Completing the square for He₂H⁴⁺ as a bent triatomic

Nuclei 1–3, of charges 2, 2, 1, are fixed in the xy plane with R₁₂ = 2.5, R₂₃ = 2.5 and an angle of 150° at 2, which the x axis bisects. An electron in ℝ³, at distances r₁, r₂, r₃ from them, has H = −½Δ − 2/r₁ − 2/r₂ − 1/r₃ in atomic units. We bound its ground energy E from below by an inequality that holds point by point.

Bounds are rounded outwards (lower ones down, upper ones up). Gaps, and the percentages of them closed, come from the printed numbers.

For any real vector field F, ‖∇ψ + Fψ‖² ≥ 0 shows that E is at least the infimum of W = V + ½div F − ½|F|², V being H's potential. With unit vectors uᵢ pointing away from the nuclei, div uᵢ = 2/rᵢ. So F = 2u₁ + 2u₂ + u₃ cancels V exactly, but reaches |F| = 5 far away and proves only E ≥ −12.5.

The point group is Cs, and no two sites are equivalent. The distances are
site | to 1 | to 2 | to 3
1 | 0 | 2.5 | 4.83
2 | 2.5 | 0 | 2.5
3 | 4.83 | 2.5 | 0

Keep those cusps but let F = Σ fᵢuᵢ weaken with tᵢ = rᵢ/(rᵢ + 2.5). Then V + ½div F = Σ [(fᵢ − Zᵢ)/rᵢ + ½uᵢ·∇fᵢ], Zᵢ being the charges. Tuning the coefficients, and then searching among round ones nearby, gives
f₁ = 2 − 3t₁ − 3.5t₁² + 3.5t₁t₂ + 1.5t₁t₃,
f₂ = 2 − 3t₂ − 4.5t₂² + 5t₂t₁ + 2t₂t₃,
f₃ = 1 − 2.5t₃ + t₃² + t₃t₂.
Far away every t is 1, so Σ fᵢ = 0.5 + 1.5 + 0.5 = 2.5 and W = −3.125. At some nearer points, in floating point, with W from the two rounded columns before it:
point | all tᵢ | all fᵢ | V + ½div F | ½F² | W
centroid | 0.49 0.15 0.49 | 0.29 1.97 0.08 | −1.693 | 1.893 | −3.586
midway 1–2 | 0.33 0.33 0.59 | 1.30 1.45 0.07 | −2.060 | 0.024 | −2.084
midway 2–3 | 0.59 0.33 0.33 | −0.02 1.71 0.39 | −1.740 | 0.849 | −2.589
midway 1–3 | 0.49 0.21 0.49 | 0.40 1.90 0.11 | −1.727 | 1.845 | −3.572
2.5 beyond 1, seen from the centroid | 0.50 0.67 0.75 | 1.35 0.66 0.19 | −0.660 | 2.421 | −3.081
At a nucleus W stays finite, but can depend on the direction of approach: −3.41 ± 0.22 at 1, −3.29 ± 0.27 at 2 and −3.00 ± 0.33 at 3. The lowest value that a search finds is −3.624, at nucleus 1. Points prove nothing between them, so interval arithmetic covers space, up to symmetry, with about 20000 boxes, and proves W ≥ −3.63 in all of them and beyond. Hence E ≥ −3.63.

W is concave in the coefficients, so tuning them is a convex problem. The proved floors below come from unrounded coefficients, tuned with a penalty on their size and a margin far away to spare boxes; the last column is the optimum without those, on sample points and uncertified. If ten million boxes give no proof, the penalty is raised, and the table counts only the last try. Gaps are measured from the top of −3.250 ≤ E ≤ −3.212, which 13 Sturmian shells give in 3.5 s.
terms in fᵢ | coefficients | E ≥ | gap/(−E) | boxes | time | optimum
tᵢ | 3 | −5.7 | 77% | 2000 | 0.8 s | −5.64
up to tᵢ² | 6 | −5.34 | 66% | 10000 | 0.6 s | −5.26
up to tᵢ⁴ | 12 | −3.74 | 16% | 40000 | 0.4 s | −3.71
up to tᵢ², tᵢtⱼ | 12 | −3.6 | 12% | 40000 | 1.3 s | −3.59
up to tᵢ³, tᵢtⱼ | 15 | −3.56 | 11% | 40000 | 0.9 s | −3.54
up to tᵢ⁴, tᵢtⱼ, tᵢ²tⱼ, tᵢtⱼ² | 30 | −3.327 | 3.6% | 700000 | 3.4 s | −3.320

From the optimum −5.26, two more powers of tᵢ close 76% of the gap, and the products tᵢtⱼ instead close 82%. In the second row, 50% of the optimum's Lagrange multipliers sit within 0.125 of {2}, where W swings over −3.71 ± 1.56 with the direction. With the products that swing is ± 0.46. Leaving out one product lowers the optimum −3.59 to −3.82 for t₁t₂ (2.5 apart), but widens the fourth row's optimal gap by under a fifth for t₁t₃ (4.83 apart) or t₂t₃ (2.5 apart).